The one-dimensional soft-Coulomb model of H₅²⁺

Three electrons on a continuous line repel by w(r) = 1/√(r² + 0.25), in atomic units. Fixed nuclei of charges 1, 1, 1, 1 and 1 at x = −4.5, −2.5, 0, 3 and 4.5 attract each with v(x) = −1/√((x + 4.5)² + 0.25) − 1/√((x + 2.5)² + 0.25) − 1/√(x² + 0.25) − 1/√((x − 3)² + 0.25) − 1/√((x − 4.5)² + 0.25). E is the lowest doublet, and E′ the lowest quartet. Nuclear repulsion is not included.

Bounds, including those on v, orbital energies and Onsager's cost, are rounded outwards (lower ones down, upper ones up). Gaps come from the printed numbers.

Cutting the line at ±10 with Neumann conditions can only lower E, and v ≥ −0.573 outside. With one, two or three electrons out there, their repulsion dropped and the rest bounded as below, the energy is at least −5.070 − 0.573 = −5.643, −2.682 − 2 × 0.573 = −3.828 or −3 × 0.573 = −1.719. So a lower bound for |x| < 10 holds on the whole line, up to −5.643.

At the nuclei, v(−4.5) = −2 − 1/√4.25 − 1/√20.5 − 1/√56.5 − 1/√81.25 = −2.950, v(−2.5) = −1/√4.25 − 2 − 1/√6.5 − 1/√30.5 − 1/√49.25 = −3.201, v(0) = −1/√20.5 − 1/√6.5 − 2 − 1/√9.25 − 1/√20.5 = −3.163, v(3) = −1/√56.5 − 1/√30.5 − 1/√9.25 − 2 − 1/√2.5 = −3.275 and v(4.5) = −1/√81.25 − 1/√49.25 − 1/√20.5 − 1/√2.5 − 2 = −3.107. Inside the cuts, orbitals 1 to 5 have energies of at least −2.682, −2.571, −2.348, −1.992, −1.872. Dropping w gives E ≥ −2 × 2.682 − 2.571 = −7.935.

Onsager: w is positive definite, so the three electrons with countercharges 0.4, 0.6, 0.5, 0.6 and 0.5 at −4.5, −2.5, 0, 3 and 4.5 have energy ≥ 0, self-terms included. In place of their repulsion, v becomes −0.6/√((x + 4.5)² + 0.25) − 0.4/√((x + 2.5)² + 0.25) − 0.5/√(x² + 0.25) − 0.4/√((x − 3)² + 0.25) − 0.5/√((x − 4.5)² + 0.25), at a cost of ½(3 + 0.4² + 0.6² + 0.5² + 0.6² + 0.5²)w(0) + 0.3w(1.5) + 0.24w(2) + 0.3w(2.5) + 0.3w(3) + 0.45w(4.5) + 0.36w(5.5) + 0.3w(7) + 0.24w(7.5) + 0.2w(9) ≤ 5.164. The new levels inside the cuts give E ≥ −2 × 1.207 − 1.151 − 5.164 = −8.729, worse than dropping w.

A preliminary trial state gives E ≤ −6.83. Bazley's inequality w ≥ P[P(w + c)⁻¹P]⁻¹P − c holds for any projection P and shift c > 0. If P keeps the orbital products with energy under the cutoff −6.83 + 3c, all others stay at or above −6.83, and a finite matrix gives the bound. Projected singly, the pairs in the orbitals (1,1,2), even or odd under exchange, would trade means for harmonic means:
pair | number | ⟨w⟩ | 1/⟨1/(w + 0.2)⟩ − 0.2
(1,1) even | 1 | 1.080 | 0.837
(1,2) odd | 1.5 | 0.232 − 0.035 ≈ 0.197 | 0.185
(1,2) even | 0.5 | 0.232 + 0.035 ≈ 0.267 | 0.204
First order is about −7.935 + 1.080 + 1.5 × 0.197 + 0.5 × 0.267 ≈ −6.426. The cutoff −6.23 keeps 46 doublets and gives −6.845. The best trial state's main configurations in the first eight orbitals have these uncertified weights.
orbitals | energy | in that matrix's lowest state | in the best trial state
(1,2,2) | −2.682 − 2 × 2.571 = −7.824 | 0.5541 | 0.5456
(1,3,3) | −2.682 − 2 × 2.348 = −7.378 | 0.1570 | 0.1657
(1,1,2) | −2 × 2.682 − 2.571 = −7.935 | 0.0971 | 0.0886
(1,2,4) | −2.682 − 2.571 − 1.992 = −7.245 | 0.0614 | 0.0633
(1,2,3) | −2.682 − 2.571 − 2.348 = −7.601 | 0.0443 | 0.0467
(1,2,5) | −2.682 − 2.571 − 1.872 = −7.125 | 0.0240 | 0.0253
(1,3,4) | −2.682 − 2.348 − 1.992 = −7.022 | 0.0110 | 0.0121
all others | – | 0.0511 | 0.0527

Rayleigh–Ritz with walls at ±10 gives upper bounds, and gaps are relative to w's effect, 1.09.
c | cutoff | Neumann states | lower | upper | gap | time
0.2 | −6.23 | 46 | −6.8450 | −6.8378 | 0.66% | 40 ms
0.5 | −5.33 | 124 | −6.8423 | −6.8393 | 0.28% | 60 ms
1 | −3.83 | 389 | −6.8410 | −6.8399 | 0.10% | 0.14 s
2 | −0.83 | 1430 | −6.84045 | −6.84016 | 0.027% | 1.2 s
At the fixed cutoff −3.83, c = 0.05 gives −6.84217, c = 0.5 gives −6.84135, c = 1 gives −6.84098 and c = 1.1 gives only the omitted states' −3.83 − 3 × 1.1 = −7.13. Altogether −6.84045 ≤ E ≤ −6.84016.

The same method encloses the other state.
state | bound without w (inside the cuts) | main orbitals and weight | lower | upper | minus E
lowest quartet | −7.601 | (1,2,3), 93% | −6.806099 | −6.806039 | [0.034061, 0.034411]

Moving the five nuclei gives:
spacings | nuclear repulsion | that plus E | E′ − E
1, 1.5, 2, 0.5 | 5.1614 | [−3.8580, −3.8534] | [0.3156, 0.3217]
1.5, 2, 2.5, 1 | 3.6804 | [−4.0731, −4.0714] | [0.10357, 0.10574]
2, 2.5, 3, 1.5 | 2.847827 | [−3.99263, −3.99233] | [0.034061, 0.034411]
2.5, 3, 3.5, 2 | 2.3237 | [−3.85262, −3.85228] | [0.01099, 0.01146]
3.5, 4, 4.5, 3 | 1.7009 | [−3.63368, −3.63360] | [0.00114, 0.00126]
So along this path the total has a local minimum between (1, 1.5, 2, 0.5) and (2, 2.5, 3, 1.5).